Three lower bounds compared for a quartic single well

(a) A particle on the line has H = −d²/dx² + V with V = x⁴/4 + x³/2 − x (ħ²/2m = 1). E₀ is its lowest energy. Bound E₀ by a solvable potential, by a factorization and by Temple's inequality.
(b) As in (a), with V = x⁴/2 + x³/2 − x.

Bounds are rounded outwards (lower ones down, upper ones up), and energy variances are rounded up. Gaps, percentages and ratios of misses come from the rounded numbers as printed.

(a) The harmonic potential V₀ = 4x²/9 − 8x/27 has levels eₙ = (2/3)(2n + 1) − 4/81. Since
  V − V₀ + 1/2 = x⁴/4 + x³/2 − 4x²/9 − 19x/27 + 1/2 = (1/4)(x² + x − 7/5)² + (1/180)(x − 1/3)² + 19/2025 ≥ 0
min–max gives E₀ ≥ 50/81 − 1/2 = 19/162.

For real W(x), integrating ‖ψ′ + Wψ‖² by parts gives H = A†A + U, with A = d/dx + W and U = V + W′ − W². As A†A ≥ 0, E₀ ≥ inf U, and a number lies under U if the difference can be written with no negative term. With W = kx² + bx + a, U = (1/4 − k²)x⁴ + (1/2 − 2bk)x³ − (2ak + b²)x² + (−2ab + 2k − 1)x + b − a², and inf U is largest near a = −0.213, b = 0.628 and k = 0.321. For W = x²/3 + 2x/3 − 5/24,
  W′ = 2x/3 + 2/3 and W² = x⁴/9 + 4x³/9 + 11x²/36 − 5x/18 + 25/576
  U = 5x⁴/36 + x³/18 − 11x²/36 − x/18 + 359/576
  U − 7/16 = (5/36)(x² + x/5 − 9/8)² + (1/720)(x + 5/2)² + 1/768 ≥ 0
so E₀ ≥ 7/16 > 0.437.

Let E₁ be the next level. The harmonic potential V₀ = 25x²/36 has levels eₙ = (5/6)(2n + 1). Since
  V − V₀ + 1 = x⁴/4 + x³/2 − 25x²/36 − x + 1 = (1/4)(x² + x − 2)² + x²/18 ≥ 0
min–max gives E₁ ≥ 5/2 − 1 = 3/2. If E₁ ≥ ρ, then (H − E₀)(H − ρ) ≥ 0, so a state of mean energy η < ρ and variance σ² gives Temple's bounds η − σ²/(ρ − η) ≤ E₀ ≤ η.

For ψ = φ = e^(−x²/2), (H − 1)ψ = (x⁴/4 + x³/2 − x² − x)φ. Averaging over the normalized φ², x is Gaussian with mean 0 and variance 1/2, so ⟨x⟩ = 0, ⟨x²⟩ = 1/2, ⟨x³⟩ = 0, ⟨x⁴⟩ = 3/4, ⟨x⁵⟩ = 0, ⟨x⁶⟩ = 15/8, ⟨x⁷⟩ = 0 and ⟨x⁸⟩ = 105/16. Then
  (ψ, (H − 1)ψ) = ⟨x⁴/4 + x³/2 − x² − x⟩ = 3/16 − 1/2 = −5/16
  ‖(H − 1)ψ‖² = ⟨x⁸/16 + x⁷/4 − x⁶/4 − 3x⁵/2 + 2x³ + x²⟩ = 105/256 − 15/32 + 1/2 = 113/256
so η = 1 − 5/16 = 11/16 and σ² = 113/256 − (5/16)² = 11/32. Thus E₀ ≥ 11/16 − (11/32)/(3/2 − 11/16) = 55/208 > 0.264.

So 0.437 ≤ E₀ ≤ 0.688, a gap of 23% of the zero-point energy (1.09). Numerically (uncertified) E₀ ≈ 0.6203. On the same scale the lower bounds 0.117, 0.437 and 0.264 miss it by 46%, 17% and 33%, and the upper by 6.2%. Here the factorization comes 0.3563/0.1833 ≈ 1.9 times closer than Temple's inequality.

(b) The harmonic potential V₀ = 16x²/25 − 64x/125 has levels eₙ = (4/5)(2n + 1) − 64/625. Since
  V − V₀ + 2/5 = x⁴/2 + x³/2 − 16x²/25 − 61x/125 + 2/5 = (1/2)(x² + x/2 − 4/5)² + (7/200)(x − 44/35)² + 108/4375 ≥ 0
min–max gives E₀ ≥ 436/625 − 2/5 = 186/625.

With W = kx² + bx + a, U = (1/2 − k²)x⁴ + (1/2 − 2bk)x³ − (2ak + b²)x² + (−2ab + 2k − 1)x + b − a², and inf U is largest near a = −0.221, b = 0.793 and k = 0.333. For W = 2x²/5 + 4x/5 − 1/5,
  W′ = 4x/5 + 4/5 and W² = 4x⁴/25 + 16x³/25 + 12x²/25 − 8x/25 + 1/25
  U = 17x⁴/50 − 7x³/50 − 12x²/25 + 3x/25 + 19/25
  U − 9/16 = (17/50)(x² − 7x/34 − 3/4)² + (9/1000)(x + 5/6)² + 14x²/2125 ≥ 0
so E₀ ≥ 9/16 > 0.562.

The harmonic potential V₀ = x² − 2x/5 has levels eₙ = (2n + 1) − 1/25. Since
  V − V₀ + 3/4 = x⁴/2 + x³/2 − x² − 3x/5 + 3/4 = (1/2)(x² + x/2 − 6/5)² + 3x²/40 + 3/100 ≥ 0
min–max gives E₁ ≥ 74/25 − 3/4 = 221/100 > 11/5.

For ψ = φ = e^(−5x²/8), (H − 1)ψ = (x⁴/2 + x³/2 − 25x²/16 − x + 1/4)φ. Averaging over the normalized φ², x is Gaussian with mean 0 and variance 2/5, so ⟨x⟩ = 0, ⟨x²⟩ = 2/5, ⟨x³⟩ = 0, ⟨x⁴⟩ = 12/25, ⟨x⁵⟩ = 0, ⟨x⁶⟩ = 24/25, ⟨x⁷⟩ = 0 and ⟨x⁸⟩ = 336/125. Then
  (ψ, (H − 1)ψ) = ⟨x⁴/2 + x³/2 − 25x²/16 − x + 1/4⟩ = 6/25 − 5/8 + 1/4 = −27/200
  ‖(H − 1)ψ‖² = ⟨x⁸/4 + x⁷/2 − 21x⁶/16 − 41x⁵/16 + 433x⁴/256 + 27x³/8 + 7x²/32 − x/2 + 1/16⟩ = 84/125 − 63/50 + 1299/1600 + 7/80 + 1/16 = 2991/8000
so η = 1 − 27/200 = 173/200 and σ² = 2991/8000 − (27/200)² < 0.356. Thus E₀ ≥ 173/200 − 0.356/(11/5 − 173/200) = 359/600 > 0.598.

So 0.598 ≤ E₀ ≤ 0.865, a gap of 22% of the zero-point energy (1.22). Numerically (uncertified) E₀ ≈ 0.7974. On the same scale the lower bounds 0.297, 0.562 and 0.598 miss it by 41%, 19% and 16%, and the upper by 5.5%. Here Temple's inequality comes 0.2354/0.1994 ≈ 1.2 times closer than the factorization.